An interlayer exciton in a magnetic field

The carriers' planes are d = 1 apart, so v = 1/√(r² + 1). In excitonic units the relative motion in the continuum plane has H = −½∇² + V, with V = −v + 0.0078125r² for equal masses and zero pseudomomentum in a field B = 0.25. Enclose E, the lowest level with angular momentum m = 2.

Bounds are rounded outwards (lower ones down, upper ones up), and coefficients so as to lower each tangent and raise the parabola. Gaps and percentages come from the printed numbers.

On radial functions, with measure r dr, H = −½(d²/dr² + (1/r)d/dr) + 2/r² + V. Near 0, v ≈ 1 − 0.5r², and far out v ≈ 1/r − 0.5/r³. Since V ≥ −1/r, the Coulomb level with no nodes, n = 5/2, gives E ≥ −1²/(2·2.5²) = −2/25. V is convex in 1/r, so it lies above its tangent at r = 3.7, 0.303 − 1.692/r. Hence E ≥ 0.303 − 1.692²/(2·2.5²) ≥ 0.0739. V is concave in r², so it lies below the parabola −0.3339 + 0.01363r² that touches at r = 4.3. Its frequency is ω = √0.02726, so E ≤ −0.3339 + 3ω ≤ 0.1615.

The positive function ψ = r² (r + 13)^(28.6) exp(−2.38r) has
  Hψ/ψ = V − 2.8322 + 0.45/r + 73.568/(r + 13) − 394.68/(r + 13)².
Interval arithmetic shows that this exceeds 0.123 everywhere, so by Barta's theorem E does too.
Some values, each from the unrounded v:
r | r·v | V | tangent | parabola | Hψ/ψ
0.1 | 0.0995 | −0.995 | −16.6 | −0.334 | 3.99
0.4 | 0.371 | −0.927 | −3.93 | −0.332 | 0.658
1 | 0.707 | −0.699 | −1.39 | −0.320 | 0.160
2 | 0.894 | −0.416 | −0.543 | −0.279 | 0.127
3 | 0.949 | −0.246 | −0.261 | −0.211 | 0.128
4 | 0.970 | −0.118 | −0.120 | −0.116 | 0.125
6 | 0.986 | 0.117 | 0.0210 | 0.157 | 0.138
10 | 0.995 | 0.682 | 0.134 | 1.03 | 0.347
20 | 0.999 | 3.08 | 0.218 | 5.12 | 2.13

Temple's E ≥ ⟨H⟩ − variance/(ρ − ⟨H⟩) needs a floor ρ under all but one level of m = 2. The tangent at r = 4.7, with n = 7/2, gives 0.5087 − 2.558²/(2·3.5²) ≥ 0.2416. Counting nodes in a staircase below V gives ρ = 0.4. The trial φ = r² (1 + 0.91r)exp(−0.91r) has Hφ = r² (2.4843 − 0.3767855r)exp(−0.91r) + Vφ, so ⟨H⟩ ≈ 0.24843 − 0.26454 + 0.15283 = 0.13672, the first term being kinetic, with variance 0.004139. Subtracting 0.004139/0.2633 gives E ≥ 0.121.

Lehmann's and Ritz's bounds from r² (1 + αr)exp(−αr), with a geometric sequence of α chosen afresh in each row. The moments (uncertified) are Ritz's, and the variance is that of the mixture with the highest Temple bound. Gaps are relative to the last ⟨v⟩.
functions | first α | ratio | ⟨r⟩ | ⟨v⟩ | variance | lower | upper | gap/⟨v⟩ | seconds, given the α
1 | 0.91 | – | 4.14 | 0.265 | 0.0041 | 0.121 | 0.137 | 0.060 | 0.009
2 | 1 | 1.3 | 4.10 | 0.264 | 0.0015 | 0.1268 | 0.1325 | 0.021 | 0.01
3 | 1.2 | 1.2 | 3.99 | 0.267 | 7.2e-4 | 0.1283 | 0.1302 | 0.0071 | 0.01
5 | 0.9 | 1.2 | 4.00 | 0.266 | 1.8e-4 | 0.12947 | 0.12970 | 8.6e-4 | 0.02
8 | 0.6 | 1.2 | 4.00 | 0.266 | 1.7e-5 | 0.129602 | 0.129623 | 7.9e-5 | 0.02
12 | 0.7 | 1.2 | 4.00 | 0.266 | 2.1e-7 | 0.12961878 | 0.12961950 | 2.7e-6 | 0.03
17 | 0.4 | 1.2 | 4.00 | 0.266 | 2.8e-8 | 0.129619345 | 0.129619444 | 3.7e-7 | 0.05

So 0.129619345 ≤ E ≤ 0.129619444. Half of the variance comes from r < 7.0 with one function, and from r < 6.7 with 17. Relative to ⟨v⟩, the earlier lower bounds fall short of the best upper one by 79% (Coulomb), 21% (tangent) and 2.5% (Barta).

Varying B:
B | tangent | parabola | lower | upper
0.0875 | −0.0477 | −0.0053 | −0.03129 | −0.03128
0.175 | 0.0126 | 0.0795 | 0.04989 | 0.04992
0.25 | 0.0739 | 0.1615 | 0.12961 | 0.12962
0.35 | 0.1628 | 0.2777 | 0.24384 | 0.24385
0.7 | 0.507 | 0.7164 | 0.67966 | 0.67968